A wire network of eight cells at flux 1/2 per square

· · 1 · · ·
· 1 1 1 2 ·
3 4 5 2 2 ·
4 4 · 6 7 8

Equal digits mark the unit squares of one cell, and thin wires follow the cells' outlines. With f = 1/2 flux quanta per square, bound the lowest eigenvalue λ of (−i d/ds − a)², where a is the vector potential along a wire and junctions are Kirchhoff. In a superconductor, λ sets the Little–Parks shift of Tc.

Bounds are rounded outwards (lower ones down, upper ones up). Percentages come from the printed bounds.

From the picture's lower left corner, the junctions are at A(4, 3), B(1, 2), C(2, 2), D(3, 2), E(0, 1), F(2, 1), G(3, 1), H(4, 1), I(5, 1), J(4, 0), K(5, 0). A ring of length P whose flux is δ from an integer costs at least (2πδ/P)². Share out each wire's kinetic energy among rings:

cells enclosed | wires | P | flux | level | share | share×level ≥
2 | AD AI DG GH HI | 8 | 3/2 | π²/64 | 1/6 | 0.0257
3 | BE BE′ | 4 | 1/2 | π²/16 | 1/6 | 0.1028
4 | BC BE CF EF | 8 | 3/2 | π²/64 | 1/6 | 0.0257
6 | GH GJ HJ | 4 | 1/2 | π²/16 | 1/6 | 0.1028
7 | HI HJ IK JK | 4 | 1/2 | π²/16 | 1/6 | 0.1028
8 | IK IK′ | 4 | 1/2 | π²/16 | 1/6 | 0.1028
1, 2 | AB AI BC CD DG GH HI | 14 | 7/2 | π²/196 | 1/3 | 0.0167
1, 4 | AB AD BE CD CF EF | 16 | 7/2 | π²/256 | 1/6 | 0.0064
1, 5 | AB AD BC CF DG FG | 12 | 5/2 | π²/144 | 1/3 | 0.0228
3, 4, 5 | BC BE′ CD DG EF FG | 10 | 5/2 | π²/100 | 1/6 | 0.0164
1, 2, 4, 5 | AB AI BE EF FG GH HI | 18 | 11/2 | π²/324 | 1/6 | 0.0050
2, 5, 6, 7, 8 | AD AI CD CF FG GJ IK′ JK | 14 | 7/2 | π²/196 | 1/3 | 0.0167

No wire's shares may exceed 1 in all, and each wire collects share×level from every ring through it. The phase θ is for later.

wire | cells beside it | ℓ | θ = 2πf∫x dy | share used | cost per probability
AB | 1 | 6 | 0 | 1 | 0.0167 + 0.0064 + 0.0228 + 0.0050 = 0.0509
AD | 1, 2 | 2 | −4π | 1 | 0.0257 + 0.0064 + 0.0228 + 0.0167 = 0.0716
AI | 2 | 3 | −10π | 1 | 0.0257 + 0.0167 + 0.0050 + 0.0167 = 0.0641
BC | 1, 4 | 1 | 0 | 1 | 0.0257 + 0.0167 + 0.0228 + 0.0164 = 0.0816
BE | 3, 4 | 2 | −π | 2/3 | 0.1028 + 0.0257 + 0.0064 + 0.0050 = 0.1399
BE′ | 3 | 2 | 0 | 1/3 | 0.1028 + 0.0164 = 0.1192
CD | 1, 5 | 1 | 0 | 1 | 0.0167 + 0.0064 + 0.0164 + 0.0167 = 0.0562
CF | 4, 5 | 1 | −2π | 1 | 0.0257 + 0.0064 + 0.0228 + 0.0167 = 0.0716
DG | 2, 5 | 1 | −3π | 1 | 0.0257 + 0.0167 + 0.0228 + 0.0164 = 0.0816
EF | 4 | 4 | 2π | 2/3 | 0.0257 + 0.0064 + 0.0164 + 0.0050 = 0.0535
FG | 5 | 1 | 0 | 1 | 0.0228 + 0.0164 + 0.0050 + 0.0167 = 0.0609
GH | 2, 6 | 1 | 0 | 5/6 | 0.0257 + 0.1028 + 0.0167 + 0.0050 = 0.1502
GJ | 6 | 2 | −3π | 1/2 | 0.1028 + 0.0167 = 0.1195
HI | 2, 7 | 1 | 0 | 5/6 | 0.0257 + 0.1028 + 0.0167 + 0.0050 = 0.1502
HJ | 6, 7 | 1 | −4π | 1/3 | 0.1028 + 0.1028 = 0.2056
IK | 7, 8 | 1 | −5π | 1/3 | 0.1028 + 0.1028 = 0.2056
IK′ | 8 | 3 | −6π | 1/2 | 0.1028 + 0.0167 = 0.1195
JK | 7 | 1 | 0 | 1/2 | 0.1028 + 0.0167 = 0.1195

The cheapest wire bounds the whole, so λ ≥ 0.0509, set by AB. From above, London's trial state has constant modulus. If its phase winds (2, 2, 0, 2, 0, 0, 1, 0) times around the cells, its loop currents 2πj obey Kirchhoff's equations, with lengths as resistances and winding − flux as the source:

10j₁ − 2j₂ − j₄ − j₅ = 2 − 2
−2j₁ + 8j₂ − j₅ − j₆ − j₇ = 2 − 3/2
4j₃ − 2j₄ = −1/2
−j₁ − 2j₃ + 8j₄ − j₅ = 2 − 3/2
−j₁ − j₂ − j₄ + 4j₅ = −1/2
−j₂ + 4j₆ − j₇ = −1/2
−j₂ − j₆ + 4j₇ − j₈ = 1 − 1/2
−j₇ + 4j₈ = −1/2

Thus j ≈ (0.0012, 0.0492, −0.1147, 0.0206, −0.1073, −0.0904, 0.0890, −0.1027), and Σj×(right side) ≈ 0.2870. Times 4π², over the total length 34, this gives λ ≤ 0.3333. The windings (2, 2, 0, 2, 0, 1, 0, 1) give the next-lowest value, 0.3423.

Solving on each wire gives an exact count. The levels below k² number Σ⌊kℓ/π⌋ plus the negative pivots of the Hermitian matrix with diagonal Σ cot kℓ and off-diagonals −Σexp(iθ)/sin kℓ.

Here every kℓ is below π, so only the pivots count.

k | pivots, A to K | count
0.3359 | 1.41, 4.03, 6.31, 2.25, 2.75, 2.49, 5.68, 6.97, 0.575, 3.24, 0.145 | 0
0.336 | 1.41, 4.03, 6.31, 2.25, 2.74, 2.48, 5.67, 6.97, 0.521, 2.95, −0.820 | 1

The count gives 0.112828 ≤ λ ≤ 0.112896. The rings reach 45% of that upper bound, and London's exceeds it by 195%.

The three methods at this and other fields:

flux f | rings' bound, best shares | λ | London's bound | windings
1/20 | 0.0151 | 0.0301 to 0.0302 | 0.0312 | (0, 0, 0, 0, 0, 0, 0, 0)
1/10 | 0.0369 | 0.0777 to 0.0778 | 0.0901 | (1, 0, 0, 0, 0, 0, 0, 0)
1/5 | 0.0296 | 0.0794 to 0.0795 | 0.103 | (1, 1, 0, 1, 0, 0, 0, 0)
3/10 | 0.0419 | 0.0986 to 0.0987 | 0.200 | (1, 1, 0, 1, 0, 0, 0, 0)
2/5 | 0.0420 | 0.122 to 0.123 | 0.297 | (2, 1, 0, 1, 0, 0, 1, 0)
1/2 | 0.0549 | 0.112828 to 0.112896 | 0.334 | (2, 2, 0, 2, 0, 0, 1, 0)